26 particles with the Gaussian core exp(−2r²) in a periodic 2D cell

26 identical classical particles lie in a periodic cell of area 26, which is a 1 : 3 rectangle. They and their images interact by v(r) = exp(−2r²). Enclose e₀, the least value of the energy per particle e.

Bounds, including those on the frustration, are rounded outwards (lower ones down, upper ones up). Gaps come from the printed bounds.

The edges are 2.944, 8.832, and the wave exp(2πik·x) with indices (n₁ n₂) has k² = q/78, where q = 9n₁² + n₂². Take Ewald's split v = s + w with w = v and s = 0, as this Gaussian is wide, and let a hat denote the Fourier transform. Then e = b + ½ Σ s(r) + ½ Σ m ŵ(k). The first sum is over a particle's partners and images, averaged over particles, and the second over k ≠ 0, with m = |Σ exp(2πik·x)|²/676. The constant is b = [ŵ(0) − w(0)]/2 = 0.285398. Both sums are nonnegative, so e₀ ≥ 0.2853.

A Bravais lattice fits if its reciprocal basis has integer indices with determinant ±26. The best found are:
basis | q | first three r (partners) | ½ Σ m ŵ | e, at most
(3 1) (1 9) | 82, 90 | 1.025 (2), 1.074 (2), 1.132 (2) | 0.01687 | 0.30227
(2 −6) (3 4) | 72, 97 | 0.961 (2), 1.115 (2), 1.182 (2) | 0.02150 | 0.30690
(1 8) (3 −2) | 73, 85 | 0.967 (2), 1.044 (2), 1.32 (2) | 0.02306 | 0.30846
(2 6) (2 −7) | 72, 85 | 0.961 (2), 1.044 (2), 1.363 (2) | 0.02397 | 0.30937
None of 304 numerical descents beats the first.

Following Delsarte and Yudin, move a function g(x) = Σ g_k cos(2πk·x)/26 from the first sum to the second. Both stay nonnegative if g lies below s summed over images and g_k ≥ −ŵ(k), and the bound rises by [g₀ − g(0)]/2. Linear programs find g, and Taylor bounds on boxes prove the inequality. Gaps are relative to the 0.0169 between b and the upper bound. Unused waves have g_k = 0, so their ½ Σ m ŵ is dropped, which is listed for the best trial on the same scale. The relaxed (dual) optimum can give an unused wave an impossible m ≤ −0.002, and the first with k² < 5.5 is named.
q up to | waves | lower bound | gap | dropped | violated | seconds
25 | 28 | no gain | – | 100% | m(2 3) = −0.0072 | 0.05
52 | 58 | no gain | – | 100% | m(3 6) = −0.0080 | 0.06
85 | 92 | 0.2876 | 87% | 48% | m(0 11) = −0.15 | 0.5
169 | 182 | 0.30148 | 4.7% | under 0.1% | m(1 13) = −0.086 | 0.6
261 | 278 | 0.30179 | 2.8% | under 0.1% | m(5 8) = −0.038 | 1.7
388 | 406 | 0.30181 | 2.7% | under 0.1% | m(5 13) = −0.17 | 2.2
So 0.30181 ≤ e₀ ≤ 0.30227.

Some waves of the best certificate, with m averaged over those related by symmetry (uncertified; 0 means zero within the solvers' tolerance):
indices | number | q | k | ŵ | ŵ + g_k | m, relaxed | m, trial
(0 1) | 2 | 1 | 0.113 | 1.47 | 1.35 | 0 | 0
(0 2) | 2 | 4 | 0.226 | 1.22 | 1.11 | 0 | 0
(0 3) | 2 | 9 | 0.340 | 0.889 | 0.791 | 0 | 0
(1 7) | 4 | 58 | 0.862 | 0.0400 | 0.0173 | 0 | 0
(2 5) | 4 | 61 | 0.884 | 0.0331 | 0.0119 | 0 | 0
(0 8) | 2 | 64 | 0.906 | 0.0274 | 0.00836 | 0 | 0
(2 6) | 4 | 72 | 0.961 | 0.0165 | 0.00276 | 0 | 0
(1 8) | 4 | 73 | 0.967 | 0.0155 | 0.00296 | 0 | 0
(0 9) | 2 | 81 | 1.019 | 0.00934 | 0 | 0.019 | 0
(3 0) | 2 | 81 | 1.019 | 0.00934 | 8.5×10⁻⁵ | 0 | 0
(3 1) | 4 | 82 | 1.025 | 0.00877 | 0 | 0.12 | 0.50
(2 7) | 4 | 85 | 1.044 | 0.00725 | 0 | 0.23 | 0
(3 2) | 4 | 85 | 1.044 | 0.00725 | 0 | 0.23 | 0
(1 9) | 4 | 90 | 1.074 | 0.00529 | 0 | 0.38 | 0.50
(3 3) | 4 | 90 | 1.074 | 0.00529 | 0 | 0.069 | 0
(3 4) | 4 | 97 | 1.115 | 0.00340 | 0 | 0.12 | 0
(0 10) | 2 | 100 | 1.132 | 0.00281 | 0 | 0.16 | 0
(2 8) | 4 | 100 | 1.132 | 0.00281 | 0 | 0.25 | 0.50
(3 5) | 4 | 106 | 1.166 | 0.00192 | 0 | 0.025 | 0
(1 10) | 4 | 109 | 1.182 | 0.00159 | 0.00010 | 0 | 0
(4 10) | 4 | 244 | 1.769 | 3.10×10⁻⁷ | 1.2×10⁻⁵ | 0 | 0.50
Over all waves, and from unrounded values, the trial's ½ Σ (ŵ + g_k) m is 4% of the gap, with 3% from (4 10), and its pairs' s − g is the rest.

The infinite triangular crystal has e = 0.301194. This cell provably frustrates it, by between 0.00061 and 0.0011 per particle.